The low levels of HeH₄⁵⁺ as an uneven chain

Nuclei 1–5, of charges 1, 1, 1, 1, 2, are fixed on the z axis at 0, 1.2, 2.4, 3.6 and 6. An electron in ℝ³, at distances r₁, …, r₅ from them, has H = −½Δ − 1/r₁ − 1/r₂ − 1/r₃ − 1/r₄ − 2/r₅ in atomic units. Which levels lie below −1.62, and in what order?

Bounds are rounded outwards (lower ones down, upper ones up). Gaps come from the printed bounds.

The point group is C∞v, and no two sites are equivalent. Sectors with axial angular momentum 0, 1, 2 are σ, π, δ; π is 2-fold. The second level of σ is called 2σ. One s orbital on each of the 5 sites spans 5×σ, and the 15 p orbitals span 5×σ and 5×π.

The table gives the distances Rᵢⱼ and, from their unrounded values, the potential of the other charges Zⱼ and ⟨H⟩ (rounded up) in each nucleus's own 1s orbital.
site | to 1 | to 2 | to 3 | to 4 | to 5 | Σ Zⱼ/Rᵢⱼ | 1s energy
1 | 0 | 1.2 | 2.4 | 3.6 | 6 | 1.86 | −2.18
2 | 1.2 | 0 | 1.2 | 2.4 | 4.8 | 2.50 | −2.65
3 | 2.4 | 1.2 | 0 | 1.2 | 3.6 | 2.64 | −2.79
4 | 3.6 | 2.4 | 1.2 | 0 | 2.4 | 2.36 | −2.65
5 | 6 | 4.8 | 3.6 | 2.4 | 0 | 1.07 | −3.06

By Birman–Schwinger, the levels below −(1.8)²/2 are as many as the eigenvalues above 1.8 of Σ ZᵢPᵢₙ/n, where Zᵢ is site i's charge and Pᵢₙ projects on its shell n of Sturmians (hydrogen orbitals with exponent 1.8) in the inner product of −½Δ + 1.62. Past shell N, replacing 1/n by 0 can only lower that count, and by 1/(N+1) only raise it. The larger count is finite once 6/(N+1) < 1.8, from N = 3 on. Interval arithmetic gives these numbers of levels in each sector, and of states in all:
N | σ | π | others | states | time
2 | ≥2 | ≥0 | ≥0 | ≥2 | 10 ms
3 | 3–9 | 0–3 | 0 | 3–15 | 40 ms
4 | 3–6 | 0–2 | 0 | 3–10 | 50 ms
6 | 3–4 | 1 | 0 | 5–6 | 70 ms
8 | 4 | 1 | 0 | 6 | 0.1 s
Once angular momentum 3 has no level, the centrifugal term empties all higher ones. So exactly 6 states, not counting spin, lie below −1.62.

Moving the exponent from 1.8 until a count changes encloses each level E.
level | N=4 (0.2 s) | N=8 (0.3 s) | N=20 (4.5 s) | functions | last gap/(−E)
1σ | [−3.96, −2.62] | [−3.28, −3.03] | [−3.129, −3.104] | 1050 | 0.8%
2σ | [−3.28, −2.38] | [−3.08, −2.83] | [−3.045, −3.025] | 1050 | 0.7%
3σ | [−2.82, −1.99] | [−2.56, −2.42] | [−2.5211, −2.5145] | 1050 | 0.3%
4σ | [−2.33, −1.30] | [−1.99, −1.79] | [−1.9298, −1.9205] | 1050 | 0.5%
1π | [−1.89, −1.47] | [−1.787, −1.766] | [−1.78220, −1.78192] | 950 | 0.02%
Of 4 pairs of levels in different sectors, these columns order 3, 4 and 4. N = 20 proves 1σ < 2σ < 3σ < 4σ < 1π.

The first excitation, to 2σ, costs between 0.0590 and 0.104.

With all lengths times 0.5, N = 20 gives 1σ in [−4.9195, −4.9172], 2σ in [−4.1346, −4.1258], 3σ in [−3.0882, −3.0810], 4σ in [−2.0528, −2.0494] and 1π in [−2.56706, −2.56691]. So on the way 4σ crosses 1π.